A trapped particle with a non-parabolic dispersion

(a) A particle in two dimensions has the energy K + 9r², with ħ = 1 and K = 18p² + 18/(1 + p²) − 36/(1 + p²)², where p is the size of its momentum. Enclose its lowest level with angular momentum ℓ = 1, written 9E₀.
(b) As in (a), with K = 18p² + 18/(1 + p²) − 90/(1 + p²)².

Bounds are rounded outwards (lower ones down, upper ones up). Gaps and percentages come from the rounded numbers as printed.

(a) In momentum space the trap acts as the kinetic energy and K as the potential. Renaming p as r and dividing by 9 gives H = −∇² + V. Here V = 2r² + 2/(1 + r²) − 4/(1 + r²)². Writing ψ = re^(iθ)f(r) makes f a radial function in 4 dimensions, with ∇²f = f″ + 3f′/r and weight r³. Put y = 1/(1 + r²) ∈ (0, 1], so that y′ = −2ry², r² = 1/y − 1 and V = 2/y − 2 + 2y − 4y².

For real W(r), integrating ‖f′ + Wf‖² by parts gives H = A†A + U, with A = d/dr + W and U = V + div W − W², where div W = W′ + 3W/r. As A†A ≥ 0, E₀ ≥ inf U, and a number lies under U if the difference can be written with no negative term.

With W = ary, U = 2/y − 2 + (−a² + 2a + 2)y + (a² + 2a − 4)y², and inf U is largest near a = 2.82. For W = 3ry,
  div W = 6y + 6y² and W² = 9y − 9y²
  U = 2/y − 2 − y + 11y²
  y(U − 25/6) = 2 − 37y/6 − y² + 11y³ = 11y(y − 1/2)² + 10(y − 107/240)² + 71/5760 ≥ 0
so E₀ ≥ 25/6 > 4.16.

Upper bound. The mean energy of any trial state is at least E₀. The state f = y^a has ⟨yⁿ⁺¹⟩/⟨yⁿ⟩ = (2a + n − 2)/(2a + n), and kinetic energy 8a(a − 1)/(2a + 1). So ⟨H⟩ = 8a(a − 1)/(2a + 1) + 2(2a − 1)/(2a − 3) − 2 + 2(a − 1)/a − 4(a − 1)(2a − 1)/(a(2a + 1)), which has a minimum near a = 2.29, and a = 5/2 gives E₀ ≤ 5 + 4 − 2 + 6/5 − 8/5 = 33/5 = 6.6.

A more flexible state does better. Take f = (1 − 4y/5)φ with φ = y³, so that f′/φ = r(32y²/5 − 6y). Averaging over the normalized φ², ⟨yⁿ⁺¹⟩/⟨yⁿ⟩ = (n + 4)/(n + 6), so ⟨1/y⟩ = 5/3, ⟨y⟩ = 2/3, ⟨y²⟩ = 10/21, ⟨y³⟩ = 5/14 and ⟨y⁴⟩ = 5/18. Then
  norm = ⟨1 − 8y/5 + 16y²/25⟩ = 1 − 16/15 + 32/105 = 5/21
  kinetic = ⟨36y − 564y²/5 + 2944y³/25 − 1024y⁴/25⟩ = 24 − 376/7 + 1472/35 − 512/45 = 304/315
  potential = ⟨2/y − 26/5 + 162y/25 − 212y²/25 + 192y³/25 − 64y⁴/25⟩ = 10/3 − 26/5 + 108/25 − 424/105 + 96/35 − 32/45 = 704/1575
and E₀ ≤ (304/315 + 704/1575)/(5/21) = 2224/375 < 5.94.

So 4.16 ≤ E₀ ≤ 5.94, a gap of 24% of the height above the bottom of the well (7.56). Numerically (uncertified) E₀ ≈ 5.557. On the same scale the lower bound misses it by 18%, and the upper bounds 6.60 and 5.94 by 14% and 5.1%.

(b) Here V = 2r² + 2/(1 + r²) − 10/(1 + r²)². Put y = 1/(1 + r²) ∈ (0, 1], so that y′ = −2ry², r² = 1/y − 1 and V = 2/y − 2 + 2y − 10y².

With W = ary, U = 2/y − 2 + (−a² + 2a + 2)y + (a² + 2a − 10)y², and inf U is largest near a = 3.44. For W = 3ry,
  div W = 6y + 6y² and W² = 9y − 9y²
  U = 2/y − 2 − y + 5y²
  y(U − 5/2) = 2 − 9y/2 − y² + 5y³ = 5y(y − 3/5)² + 5(y − 63/100)² + 31/2000 ≥ 0
so E₀ ≥ 5/2 = 2.5.

With W = r(a + by), U = (2 − a²)/y + a² − 2ab + 4a − 2 + (2ab − b² + 2b + 2)y + (b² + 2b − 10)y², and inf U is largest near a = 1.15 and b = 1.75. For W = r(6/5 + 17y/10),
  div W = 24/5 + 17y/5 + 17y²/5 and W² = 36/(25y) + 66/25 − 119y/100 − 289y²/100
  U = 14/(25y) + 4/25 + 659y/100 − 371y²/100
  y(U − 18/5) = 14/25 − 86y/25 + 659y²/100 − 371y³/100 = (1 − y)[(648/175)(y − 7/18)² + y²/140] ≥ 0
so E₀ ≥ 18/5 = 3.6.

Upper bound. The state f = y^a has ⟨yⁿ⁺¹⟩/⟨yⁿ⟩ = (2a + n − 2)/(2a + n), and kinetic energy 8a(a − 1)/(2a + 1). So ⟨H⟩ = 8a(a − 1)/(2a + 1) + 2(2a − 1)/(2a − 3) − 2 + 2(a − 1)/a − 10(a − 1)(2a − 1)/(a(2a + 1)), which has a minimum near a = 2.45, and a = 5/2 gives E₀ ≤ 5 + 4 − 2 + 6/5 − 4 = 21/5 = 4.2.

A more flexible state does better. Take f = (1 − 2y/3)φ with φ = y³, so that f′/φ = r(16y²/3 − 6y). Averaging over the normalized φ², ⟨yⁿ⁺¹⟩/⟨yⁿ⟩ = (n + 4)/(n + 6), so ⟨1/y⟩ = 5/3, ⟨y⟩ = 2/3, ⟨y²⟩ = 10/21, ⟨y³⟩ = 5/14 and ⟨y⁴⟩ = 5/18. Then
  norm = ⟨1 − 4y/3 + 4y²/9⟩ = 1 − 8/9 + 40/189 = 61/189
  kinetic = ⟨36y − 100y² + 832y³/9 − 256y⁴/9⟩ = 24 − 1000/21 + 2080/63 − 640/81 = 848/567
  potential = ⟨2/y − 14/3 + 50y/9 − 122y²/9 + 128y³/9 − 40y⁴/9⟩ = 10/3 − 14/3 + 100/27 − 1220/189 + 320/63 − 100/81 = −136/567
and E₀ ≤ (848/567 − 136/567)/(61/189) = 712/183 < 3.891.

So 3.600 ≤ E₀ ≤ 3.891, a gap of 2.5% of the height above the bottom of the well (11.7). Numerically (uncertified) E₀ ≈ 3.6980. On the same scale the lower bounds 2.500 and 3.600 miss it by 10% and 0.84%, and the upper bounds 4.200 and 3.891 by 4.3% and 1.6%.